Density-matrix conditions for a seven-site cluster with 10 bonds in the extended Hubbard model

The seven sites have one orbital each, and the 10 bonds are 1–2–3–4–5, 6–7, 1–4, 2–5, 2–6, 2–7 and 4–6. The Hamiltonian is H = −t Σ hᵢⱼ + U Σ nᵢ↑nᵢ↓ + V Σ (nᵢ − 1)(nⱼ − 1), where hᵢⱼ = Σσ (c†ᵢσ cⱼσ + h.c.) hops along a bond. Here t = 1, U = 8 and V = 3 on the bonds, so energies are in units of t.

We bound E₀, the lowest energy of this finite lattice model with five electrons and any spin, by minimizing ⟨H⟩ under conditions that every two-electron density matrix obeys. The dual solutions are verified in interval arithmetic.

Bounds are rounded outwards (lower ones down, upper ones up, after a tiny safety margin that can shift even round values). Gaps, gains and their percentages come from the printed numbers, and those marked ≤ are rounded up.

The one-electron levels are −3.099, −0.944, 0 (three times), 1.205 and 2.838, so five free electrons leave an open shell, with one in the three orbitals at 0. The best determinant found gives E₀ ≤ −10.3900 and a Lanczos vector of spin 1/2 over 735 determinants gives E₀ ≤ −10.4312, a correlation energy of 0.0412.

Averaged over spin rotations and the six permutations of the sites that preserve H, the one- and two-electron density matrices have 244 distinct entries, which fix ⟨H⟩ and are tied by ⟨Σnᵢ⟩ = 5 and ⟨c†c(Σnᵢ − 5)⟩ = 0. Condition D asks for ⟨A†A⟩ ≥ 0 for every combination A of products cc, which gives blocks of 28 singlet and 21 triplet pairs. Alone, it lets all 10 electron pairs take the ground state of two electrons with the one-body terms divided by 4, after the products of charges are expanded. That energy is at least −6.8936 for a singlet and −6.8858 for a triplet, so E₀ ≥ 30 + 10×(−6.8936) = −38.9360. This puts 2.64 electrons in one orbital.

Q does the same for c†c†, and G for c†c less a constant, with 49 charge and 49 spin operators. T1 and T2 ask for ⟨A†A + AA†⟩ ≥ 0 with A made of ccc or of c†cc, in which three-electron terms cancel; T2 has 343 spin-½ and 147 spin-3/2 operators. Symmetry splits the blocks further.

conditions | largest block | seconds | E₀ ≥ | gap/correlation energy
DQ | 22 | 0.09 | −18.767 | 20233%
DG | 37 | 0.1 | −10.4818 | 123%
DQG | 37 | 0.1 | −10.4770 | 111%
DQG + T1 | 76 | 0.3 | −10.4624 | 76%
DQG + T2 terms within a bond | 54 | 0.2 | −10.4770 | 111%
DQG + T2 terms on any two sites | 99 | 0.4 | −10.4625 | 76%
DQG + T1 + T2 | 234 | 4.1 | −10.4372 | 15%
DQG at Sᶻ = ½, without the spin average | 73 | 1.0 | −10.4564 | 61%

The optima found violate the missing conditions by these lowest eigenvalues, for A with a unit vector of coefficients over distinct products of spin orbitals.

optimum | Q (singlet, triplet) | G (charge, spin) | T1 (spin ½, 3/2) | T2 (spin ½, 3/2)
D | −1.5, −1.5 | −3.7, −4.0 | −1.5, −1.5 | −4.0, −4.0
DQ | imposed | −1.5, −1.5 | −0.50, −0.49 | −1.5, −1.5
DG | −0.012, ≥ 0 | imposed | −0.016, −0.0013 | −0.027, −0.0042
DQG | imposed | imposed | −0.0038, −0.0010 | −0.0077, −0.0036
DQG + T1 | imposed | imposed | imposed | −0.0024, −0.0015

A most violated T2 operator at the DQG optimum has 10%, 58% and 32% of its weight on one, two and three sites. Of the 0.0398 that T1 and T2 gain together, T1 alone brings 37% and T2 within bonds 0%. Taking one block out of DQG lowers its unrounded bound by 5.357 for G's charge block, 0.313 for D's singlets, 0.075 for G's spin block, 0.011 for D's triplets and 0.005 for Q's singlets, and by under 0.001 for Q's triplets. Some of the uncertified optimal moments compare with the symmetry-averaged trial state's as follows.

moment | DQ | DQG | all five | trial state
⟨n₁⟩ | 0.677 | 0.073 | 0.066 | 0.065
⟨n₂⟩ | 0.984 | 1.852 | 1.867 | 1.869
⟨n₄⟩ | 0.985 | 1.856 | 1.870 | 1.873
⟨n₆⟩ | 0.920 | 0.155 | 0.141 | 0.138
⟨n₇⟩ | 0.080 | 0.917 | 0.925 | 0.926
⟨n₁↑n₁↓⟩ | 0.000 | 0.0002 | 0.0005 | 0.001
⟨n₂↑n₂↓⟩ | 0.004 | 0.857 | 0.870 | 0.872
⟨n₄↑n₄↓⟩ | 0.003 | 0.863 | 0.873 | 0.875
⟨n₆↑n₆↓⟩ | 0.0001 | 0.001 | 0.002 | 0.002
⟨n₇↑n₇↓⟩ | 0.000 | 0.012 | 0.013 | 0.013
⟨h₁₂⟩ | 0.131 | 0.462 | 0.457 | 0.456
⟨h₁₄⟩ | 0.139 | 0.484 | 0.476 | 0.474
⟨h₂₆⟩ | −0.016 | 0.383 | 0.377 | 0.375
⟨h₂₇⟩ | 0.150 | 0.254 | 0.236 | 0.231
⟨h₄₆⟩ | 0.031 | 0.451 | 0.442 | 0.441
⟨S₁·S₂⟩ | −0.008 | −0.019 | −0.019 | −0.019
⟨S₁·S₄⟩ | −0.006 | −0.022 | −0.021 | −0.021
⟨S₂·S₆⟩ | −0.002 | −0.015 | −0.012 | −0.012
⟨S₂·S₇⟩ | −0.001 | −0.006 | −0.0004 | 0.001
natural occupation 2 | 1.002 | 1.986 | 1.994 | 1.996
natural occupation 3 | 0.996 | 0.996 | 0.998 | 0.999
natural occupation 4 | 0.908 | 0.010 | 0.005 | 0.004

As the electron number N varies, the first three rungs give these lower bounds.

N | best determinant | trial spin | E₀ ≤ | DQ | DG | DQG | last gap/correlation energy
2 | 1.97890 | 0 | 1.86712 | 1.86711 | 1.86711 | 1.86711 | ≤0.01%
3 | −6.093 | 1/2 | −6.143 | −6.260 | −6.524 | −6.155 | 24%
4 | −10.455 | 0 | −10.502 | −12.807 | −10.518 | −10.517 | 32%
5 | −10.3900 | 1/2 | −10.4312 | −18.767 | −10.4818 | −10.4770 | 111%
6 | −5.263 | 0 | −5.816 | −24.499 | −7.192 | −7.185 | 248%
7 | −2.958 | 1/2 | −3.543 | −30.001 | −4.213 | −4.164 | 106%